Ground-state energy of soft matter in 3 dimensions with the soft-core repulsion 1/(1 + (r/0.9)¹²)

Identical classical particles lie in 3 dimensions at mean density 1, with the pair energy v(r) = 1/(1 + (r/0.9)¹²). They may coincide. Bound e₀, the infimum of the energy per particle e over all periodic configurations, with any cell and any number of particles in it.

Bounds are rounded outwards (lower ones down, upper ones up). Unless stated otherwise, gaps come from the printed bounds, and shares of the gap are rounded so that they add up.

Poisson summation gives, for any smooth and rapidly falling radial h,
e = [ĥ(0) − h(0)]/2 + ½ Σ n (v − h)(r) + ½ Σ m ĥ(k),
where n is the mean number of partners at distance r, m ≥ 0 is the Bragg intensity at |k| > 0 (1 for each reciprocal vector of a lattice), and transforms use exp(−2πik·x). The first term is Cohn and Kumar's bound if h ≤ v and ĥ ≥ 0. Numerically v̂(0) = 3.392, and v̂ dips to −0.20 at k = 0.98, so h = v isn't allowed. The bcc crystal has its first Bragg shell at 1.122, and putting that at the dip would take (1.122/0.98)³ = 1.5 particles per site.

The best trial crystal from a wider scan, and four of its rivals, with each pair on a site costing v(0) = 1. Both v and e use the unrounded r, and e covers all shells, with the tail bounded.
crystal | per site | first three r (n) on other sites | v(r) | e, at most
fcc | 1 | 1.122 (12), 1.587 (6), 1.944 (24) | 0.0660, 0.00110, 9.68×10⁻⁵ | 0.4004
ideal hcp | 1 | 1.122 (12), 1.587 (6), 1.833 (2) | 0.0660, 0.00110, 0.000196 | 0.4004
bcc | 1 | 1.091 (8), 1.26 (6), 1.782 (12) | 0.0902, 0.0173, 0.000276 | 0.4153
fcc | 2 | 1.414 (24), 2 (12), 2.449 (48) | 0.00439, 6.89×10⁻⁵, 6.05×10⁻⁶ | 0.554
ideal hcp | 2 | 1.414 (24), 2 (12), 2.309 (4) | 0.00439, 6.89×10⁻⁵, 1.23×10⁻⁵ | 0.554
Thick alternating slabs of two crystals do better: fcc with 2 per site (volume 0.72 per particle, e ≤ 0.69604) and fcc with 1 per site (volume 1.07 per particle, e ≤ 0.31023). The lever rule gives them 1/5 and 4/5 of the particles, so e₀ ≤ 0.3874.

A certificate of degree 3. With x = 0.8πr² and y = πk²/0.8, the transform takes x, x², x³ times e⁻ˣ to 1.5 − y, 3.75 − 5y + y², 13.125 − 26.25y + 10.5y² − y³ times 0.8^(−3/2) e⁻ʸ. So
h = (0.997 + 0.18x + 0.0752x² − 0.0318x³) e⁻ˣ has
ĥ = 0.8^(−3/2) (1.131625 + 0.27875y − 0.2587y² + 0.0318y³) e⁻ʸ.
Interval arithmetic proves h ≤ v and ĥ ≥ 0. It's nearly tight at r = 0 (v = 1.000, h = 0.9970), r = 1.22 (v = 0.02532, h = 0.02511) and k = 1.11 (ĥ = 0.00029). With ĥ(0) = 1.5815 it gives e₀ ≥ 0.292.

Higher degrees, verified in the same way, with the best of five widths. Gaps are relative to the upper bound. The shells (uncertified) are the first with a weight over 0.001 in the relaxed optimum, the cheapest n, m ≥ 0 that obey Poisson's formula to that degree. No configuration need have them.
degree | x/πr² | r (n) | k (m) | lower bound | gap | seconds (for that width)
3 | 0.8 | 0 (0.16), 1.22 (17.3) | 1.11 (15.2) | 0.2964 | 23% | 0.04
7 | 0.8 | 0 (0.21), 1.219 (16.4), 2.051 (41.9) | 1.074 (13.6), 1.814 (36.5) | 0.3155 | 19% | 0.05
15 | 0.8 | 0 (0.22), 1.219 (16.3), 2 (30.9) | 1.07 (13.4), 1.756 (25.5) | 0.3176 | 18% | 0.06
27 | 0.8 | 0 (0.22), 1.219 (16.3), 1.997 (30.3) | 1.07 (13.4), 1.753 (24.9) | 0.3177 | 18% | 0.1
41 | 1.5 | 0 (0.22), 1.219 (16.3), 1.997 (30.2) | 1.07 (13.4), 1.753 (24.9) | 0.3177 | 18% | 0.3
So 0.3177 ≤ e₀ ≤ 0.3874.

The gap, from unrounded values, shell by shell in the best trial state (within a slab, m is multiplied by its density):
crystal, per site | shell | n or m | share of gap
fcc, 2 | r = 0 | 1 | under 0.1%
fcc, 2 | r = 1.268 | 24 | 3.3%
fcc, 2 | k = 0.966 | 11.1 | 10.4%
fcc, 2 | k = 1.116 | 8.33 | 0.7%
fcc, 1 | r = 1.148 | 12 | 30.9%
fcc, 1 | r = 1.624 | 6 | 10.6%
fcc, 1 | k = 1.067 | 7.48 | under 0.1%
fcc, 1 | k = 1.232 | 5.61 | 11.0%
The density difference between the slabs, which is intensity near k = 0, supplies 29.9%. Farther shells supply 3.2%.

The last h also proves e₀ ≥ 0.8177ρ − 0.5 at every density ρ. If no two particles are closer than r₀, h ≤ v is only needed beyond it, and degree 41 gives e ≥ 0.3378 for r₀ = 0.3, e ≥ 0.3632 for r₀ = 0.5 and e ≥ 0.3660 for r₀ = 0.7. That isn't enough to prove that particles must cluster.

The relaxed optimum ignores that particles are indivisible. Its shells, unrounded, give the count X in a random ball of volume 1.3 the variance 0.197, but an integer with that mean has at least 0.21. Averaging (X − 1)(X − 2) ≥ 0 gives Yamada's condition Σ n γ(r) ≥ 0.6, where γ is the overlap of two such windows, which ends at r = 1.354. So h + λγ ≤ v adds 0.3λ to the bound. With λ ≈ 0.58 and a new h of degree 41, 0.3212 ≤ e₀ ≤ 0.3874, which closes 5.0% of the gap. The first shells move to r (n) = 0 (0.25), 1.225 (16.1), 1.493 (1.11), 2.035 (33.1).